Bottom of the lowest band, from local energies, in a hexagonal lattice with plane group p3

A particle in the infinite continuum has H = −∇² + V, where

V = 2.5 C₁ − 2.5 C₂
C₁ = sin(2x − y) − sin(x − 2y) − sin(x + y)
C₂ = sin 2x − sin 2y − sin(2x − 2y)

The coordinates are the phases bᵢ·r of the cell's reciprocal basis, so ∇² = ∂x² + ∂x∂y + ∂y², with energies in units of ħ²b₁²/2m. Reciprocal vectors G = (h, j) have integer entries, and |G|² = h² + hj + j². Bound the least energy E₀, which is measured from V's mean.

Bounds are rounded outwards (lower ones down, upper ones up). Percentages come from the printed numbers.

Term by term V ≥ −(2.5×3 + 2.5×3) = −15, and subdividing the cell proves V ≥ v = −9.05. To improve on E₀ ≥ −9.05, write H = (∇ + ∇S)†·(∇ + ∇S) + ε, with S real and periodic. Here ε = V + ∇²S − |∇S|² is the local energy of exp(−S). The first term is nonnegative and annihilates exp(−S), so min ε ≤ E₀ ≤ max ε (Barta).

Build S from C₁ and C₂. Each symmetrized wave C below has −∇²C = tC, so its coefficient in ∇Cᵢ·∇Cⱼ is that in CᵢCⱼ times (tᵢ + tⱼ − t)/2.

wave | t | size at most
C₁ | 3 | 3
C₂ | 4 | 3
C₃ = cos(2x − y) + cos(x − 2y) + cos(x + y) | 3 | 3
C₄ = cos 2x + cos 2y + cos(2x − 2y) | 4 | 3
C₅ = cos(3x − y) + cos(2x − 3y) + cos(x + 2y) | 7 | 3
C₆ = cos(3x − 2y) + cos(2x + y) + cos(x − 3y) | 7 | 3
C₇ = cos 3x + cos 3y + cos(3x − 3y) | 9 | 3
C₈ = cos(4x − 2y) + cos(2x − 4y) + cos(2x + 2y) | 12 | 3
C₉ = cos(4x − y) + cos(3x − 4y) + cos(x + 3y) | 13 | 3
C₁₀ = cos(4x − 3y) + cos(3x + y) + cos(x − 4y) | 13 | 3
C₁₁ = cos 4x + cos 4y + cos(4x − 4y) | 16 | 3

C₁² = 3/2 − C₃ + C₇ − (1/2) C₈, so |∇C₁|² = 9/2 − (3/2) C₃ − (3/2) C₇ + (3/2) C₈
C₁C₂ = −(1/2) C₅ + (1/2) C₆ − (1/2) C₉ + (1/2) C₁₀, so ∇C₁·∇C₂ = (3/2) C₉ − (3/2) C₁₀
C₂² = 3/2 − C₄ + C₈ − (1/2) C₁₁, so |∇C₂|² = 6 − 2 C₄ − 2 C₈ + 2 C₁₁

For S = s₁C₁ + s₂C₂, ε has mean −4.5 s₁² − 6 s₂², and its terms include C₁ times 2.5 − 3 s₁ and C₂ times −2.5 − 4 s₂.

The coefficients 5/6 and −0.625 would make ∇²S cancel V. Tuned for a term-by-term estimate, S = 0.23 C₁ − 0.2 C₂ gives
ε = −0.47805 + 1.81 C₁ − 1.7 C₂ + 0.07935 C₃ + 0.08 C₄ + 0.07935 C₇ + 0.00065 C₈ + 0.138 C₉ − 0.138 C₁₀ − 0.08 C₁₁.
The waves add up to at most 12.317 in size, so E₀ ≥ −12.80, which is no better than v.

Tuned for the true minimum, S = 0.38 C₁ − 0.32 C₂ gives
ε = −1.2642 + 1.36 C₁ − 1.22 C₂ + 0.2166 C₃ + 0.2048 C₄ + 0.2166 C₇ − 0.0118 C₈ + 0.3648 C₉ − 0.3648 C₁₀ − 0.2048 C₁₁.
At (0, π/2), ε ≈ −4.79, and subdivision proves −4.95 ≤ ε ≤ 4.7 everywhere.

Since min ε is concave in S, it can be maximized numerically, and then proved by subdivision. The listed waves join S in order of their terms' sizes in the last ε above. The shortfall is measured from the upper end of −3.9888 ≤ E₀ ≤ −3.9887, which Ritz's method and a Schur complement give in 445 fully symmetric functions (the ground state is positive, so it has that symmetry).

waves in S | rounded coefficients of C₁, C₂ | E₀ ≥ | relative shortfall | time
C₁ and C₂ | 0.38, −0.32 | −4.930 | 24% | 31 ms
+ C₉, C₁₀ | 0.47, −0.38 | −4.783 | 20% | 66 ms
+ C₃, C₄, C₇ | 0.47, −0.36 | −4.507 | 13% | 80 ms
+ C₅, C₆, C₈, C₁₁ | 0.48, −0.41 | −4.311 | 8.1% | 0.1 s
+ 11 more from the previous row's ε | 0.52, −0.41 | −4.131 | 3.6% | 0.4 s
+ 22 more from the previous row's ε | 0.55, −0.43 | −4.067 | 2.0% | 1.9 s

Add one wave to C₁ and C₂ and optimize again, for six of the nine others. C₄ with a rounded coefficient of 0.027 gives E₀ ≥ −4.852 (removing 8.3% of the shortfall), C₁₀ with −0.0099 gives −4.901 (3.1%) and C₁₁ with −0.0043 gives −4.888 (4.5%). C₃, C₇ and C₉ each remove little or nothing.

Second-order perturbation theory gives −2.5²×(3/2)/3 − 2.5²×(3/2)/4 ≈ −5.469, which is provably too low, by about 37% of |E₀|.